A three-state model of the double occupancy of C3 in [3]dendralene, bounded by hand

[3]Dendralene, C₆H₈, is the planar all-trans zigzag CH₂–CH–C(CH₂)–CH–CH₂, numbered 1 to 5 in that order, with C6 on C3. Its chain bonds lie in the yz plane at ±30° to +y, with the even atoms towards +z, and all its angles are 120°. Its bonds, and their symmetric copies, are C1–C2 = 1.35, C2–C3 = 1.50, C3–C6 = 1.36 and C–H = 1.09 Å. Take the Coulomb Hamiltonian Ĥ of 6 π electrons (38 more are frozen) in 6 orbitals: π₁² π₂² π₃² of Hartree–Fock (RHF) in cc-pVDZ, and the 3 virtual π combinations closest to the STO-3G space. A is the double occupancy of C3, n↑n↓ in its atomic π orbital. Atomic orbitals are the valence STO-3G functions, projected on the active orbitals and Löwdin-orthogonalized.

Keep only the RHF determinant Φ and the normalized parts π₃² → π₄² of ĤΦ and π₁ → π₆ of AΦ. In that order, rounding defines a finite model. With rows separated by semicolons, the energy above Φ's, in 0.01 Eh, is
H = [0, 7, 0; 7, 52, 0; 0, 0, 65],
and A = 0.2352 + 0.01B, with
B = [0, 3, 23; 3, 1, 0; 23, 0, 12].
Enclose ⟨B⟩ in the lowest eigenvector ψ of H, whose eigenvalue is E₀. Bounds are rounded outwards.

The bounds on s² and 2sΔ, and the second proof's energy U, are rounded up before they are used. Widths and the percentage come from the printed numbers.

Without its first row and column, H has Gershgorin discs that start at 52 and 65. By interlacing, its second eigenvalue is at least β = 52. The discs of B give −26 ≤ B ≤ 35. A trial vector with mean energy U and variance σ² is within an angle of ψ whose sine s obeys s² ≤ σ²/(σ² + (β − U)²). If B has mean b and variance Δ² in it, splitting ψ along and across it gives b − 2sΔ − s²(b + 26) ≤ ⟨B⟩ ≤ b + 2sΔ + s²(35 − b).

Φ itself has U = b = 0, σ² = 7² = 49 and Δ² = 3² + 23² = 538. So s² ≤ 49/(49 + 52²) ≈ 0.0178, 2sΔ ≤ 6.19, and ⟨B⟩ lies in [−7, 7].

First-order perturbation theory gives (1, −7/52, 0/65), and 20 times that rounds to v = (20, −3, 0). Then v·v = 409, Hv = (−21, −16, 0) and Bv = (−9, 57, 460), so U = −372/409 ≈ −0.909535, σ² = 697/409 − U² ≈ 0.87690, b = −351/409 ≈ −0.858 and Δ² = 214930/409 − b² ≈ 524.8. So s² ≤ 0.87690/(0.87690 + 52.91²) ≈ 0.000314, 2sΔ ≤ 0.812, and ⟨B⟩ lies in [−1.7, 0.0].

Correcting each entry but the first by its residual over H_ii − U gives (20, −3 + 18.7/52.9, 0/65.9), and 5 times that rounds to v = (100, −13, 0). Then v·v = 10169, Hv = (−91, 24, 0) and Bv = (−39, 287, 2300), so U = −9412/10169 ≈ −0.9255581, σ² = 8857/10169 − U² ≈ 0.014323, b = −7631/10169 ≈ −0.750 and Δ² = 5373890/10169 − b² ≈ 527.9. So s² ≤ 0.014323/(0.014323 + 52.926²) ≈ 5.12×10⁻⁶, 2sΔ ≤ 0.104, and ⟨B⟩ lies in [−0.86, −0.64].

Correcting each entry but the first by its residual over H_ii − U gives (100, −13 − 12/52.9, 0/65.9), and 5 times that rounds to v = (500, −66, 0). Then v·v = 254356, Hv = (−462, 68, 0) and Bv = (−198, 1434, 11500), so U = −235488/254356 ≈ −0.925820504, σ² = 218068/254356 − U² ≈ 0.00019021, b = −193644/254356 ≈ −0.761 and Δ² = 134345560/254356 − b² ≈ 527.6. So s² ≤ 0.00019021/(0.00019021 + 52.926²) ≈ 6.80×10⁻⁸, 2sΔ ≤ 0.0120, and ⟨B⟩ lies in [−0.774, −0.749].

A second proof needs no gap. If H + λB − L is positive, its mean in ψ gives λ⟨B⟩ ≥ L − E₀ ≥ L − U, with U = −0.92582 from the last v. Each L is just under the lowest eigenvalue of H + λB, found numerically, at the best of 12 round λ of each sign. For λ = 0.001 and L = −0.9266 that matrix is [0.9266, 7.003, 0.023; 7.003, 52.9276, 0; 0.023, 0, 65.9386]. Eliminating from the last row up, exactly but shown rounded, leaves [0.926592, 7.003; 7.003, 52.9276], and finally 0.926592 − 7.003²/52.9276 ≈ 5×10⁻⁶. All pivots are positive, so ⟨B⟩ ≥ (−0.9266 + 0.92582)/0.001 = −0.78.

For λ = −0.001 and L = −0.92508 that matrix is [0.92508, 6.997, −0.023; 6.997, 52.92408, 0; −0.023, 0, 65.91308]. Eliminating from the last row up, exactly but shown rounded, leaves [0.925072, 6.997; 6.997, 52.92408], and finally 0.925072 − 6.997²/52.92408 ≈ 1×10⁻⁵. All pivots are positive, so ⟨B⟩ ≤ (−0.92508 + 0.92582)/(−0.001) = −0.74.

The first proof's best interval is 1.6 times narrower than the second's. Together they put ⟨B⟩ in [−0.774, −0.749], and this model's ⟨A⟩ in [0.22746, 0.22771]. Diagonalization (uncertified) gives E₀ = −0.92582, a second eigenvalue of 52.9 against β = 52, and ⟨B⟩ = −0.763, of whose size the width is 3.3%. With all ¹A₁ states of these orbitals, ⟨A⟩ would be 0.160; the bounds cover neither the truncation nor the rounding.